Casimir bounds for Cr₅Ni₂Cu₂ as a 9-site fragment of the honeycomb lattice

Sites 1, 4, 5, 6, 7 are Cr³⁺ (s = 3/2); sites 2, 9 are Ni²⁺ (s = 1); sites 3, 8 are Cu²⁺ (s = 1/2). H = Σ J Sᵢ·Sⱼ over 8 bonds (model values, cm⁻¹):
J = 60 on 2–3, 8–9
J = 20 on 1–3, 3–4, 6–8, 7–8
J = 6 on 4–5, 5–6
Bound E₀, the lowest of its 36,864 energies, by splitting H into solvable pieces.

Bounds are rounded outwards (lower ones down, upper ones up). Gaps, the slack and its shares come from the printed numbers.

If H is a sum of pieces, E₀ is at least the sum of their lowest eigenvalues. S(A) sums the spins on the sites A, so S(A)² = Σ s(s+1) + 2Σ Sᵢ·Sⱼ. Two such spins of sizes a and b, coupled to c (written a ⊗ b → c), have S(A)·S(B) = [c(c+1) − a(a+1) − b(b+1)]/2. Images are under (1 7)(2 9)(3 8)(4 6).

Minimizing each bond, E₀ ≥ −4×20×(1/2)×(3/2 + 1) − 2×60×(1/2)×(1 + 1) − 2×6×(3/2)×(3/2 + 1) = −265. That would need S₅·S(4,6) = −2×3.75 = −7.5, below its minimum −6.

A star is a site with some of its neighbours. A linear program shares the couplings among stars:
  20 S₃·S(1,2,4) ≥ −20×(1/2)×(4 + 1) = −50; likewise S₈·S(6,7,9)
  6 S₅·S(4,6) ≥ −6×(3/2)×(3 + 1) = −36
  40 S₂·S₃ ≥ −40×(1/2)×(1 + 1) = −40; likewise S₈·S₉
Pairs in several pieces get their full J: 40 + 20 = 60 on 2–3 (and pairs equivalent by symmetry). So E₀ ≥ −2×50 − 36 − 2×40 = −216.

Any state's mean energy bounds E₀ from above. A collinear state with 3, 5, 8 down satisfies every bond and gives −2×30 − 4×15 − 2×13.5 = −147. In a coupled state Sᵢ acts as gᵢS(A) (projection theorem), with g = 1 at first. Joining A to B adds the energy K times the product S(A)·S(B), where K = Σ J gᵢgⱼ over the bonds between them:
  Align S(1,2,4) to 4: g = 1/4 for s = 1 and 3/8 for s = 3/2.
  Align S(6,7,9) to 4: g = 1/4 for s = 1 and 3/8 for s = 3/2.
  S(6,7,9) with S₈, 4 ⊗ 1/2 → 7/2: product (15.75 − 20 − 0.75)/2 = −2.5, K = 2×20×(3/8) + 60×(1/4) = 30, energy −75; g scales by (20 − 2.5)/15.75 = 10/9 and −1/9.
  S(1,2,4) with S₃, 4 ⊗ 1/2 → 7/2: product (15.75 − 20 − 0.75)/2 = −2.5, K = 2×20×(3/8) + 60×(1/4) = 30, energy −75; g scales by (20 − 2.5)/15.75 = 10/9 and −1/9.
  S(1,2,3,4) with S(6,7,8,9), 7/2 ⊗ 7/2 → 7: product (56 − 15.75 − 15.75)/2 = 12.25, K = 0, energy 0; g scales by 1/2 and 1/2.
  S(1,2,3,4,6,7,8,9) with S₅, 7 ⊗ 3/2 → 11/2: product (35.75 − 56 − 3.75)/2 = −12, K = 2×6×(5/24) = 2.5, energy −30.
So E₀ ≤ −2×75 − 30 = −180, with S = 11/2.

method | certified E₀ | relative gap to −195.48
8 bonds | ≥ −265.00 | 36%
+ 11 stars | ≥ −216.00 | 10%
+ mixtures of S(A)², S(B)², S(A)·S(B) (0.4 s) | ≥ −216.00 | 10%
SDP, ⟨O†O⟩ ≥ 0 for O linear in the spins (20 moments, <0.1 s) | ≥ −326.14 | 67%
SDP, O quadratic (330 moments, 0.1 s) | ≥ −195.76 | 0.14%
collinear | ≤ −147.00 | 25%
coupled | ≤ −180.00 | 7.9%
diagonalization (blocks ≤ 1042, 1 s) | −195.49 to −195.48 | 0

Uncertified ⟨Sᵢ·Sⱼ⟩, averaged over images, in the ground state (coupled state in brackets): −0.71 (−0.94) on 1–3, −0.87 (−0.63) on 2–3, −0.68 (−0.94) on 3–4, −2.92 (−2.50) on 4–5. The last split's slack, −195.48 + 216 = 20.52, divides among its pieces by how far their means in that state (from unrounded correlations) exceed their minima:
piece | mean | minimum | share with images
40 S₂·S₃ | −34.86 | −40 | 50%
20 S₃·S(1,2,4) | −45.37 | −50 | 45%
6 S₅·S(4,6) | −35.02 | −36 | 5%

Diagonalization finds S = 11/2 for the ground state. It puts other total spins, led by 9/2, above −193.50, so at least 1.98 cm⁻¹ higher.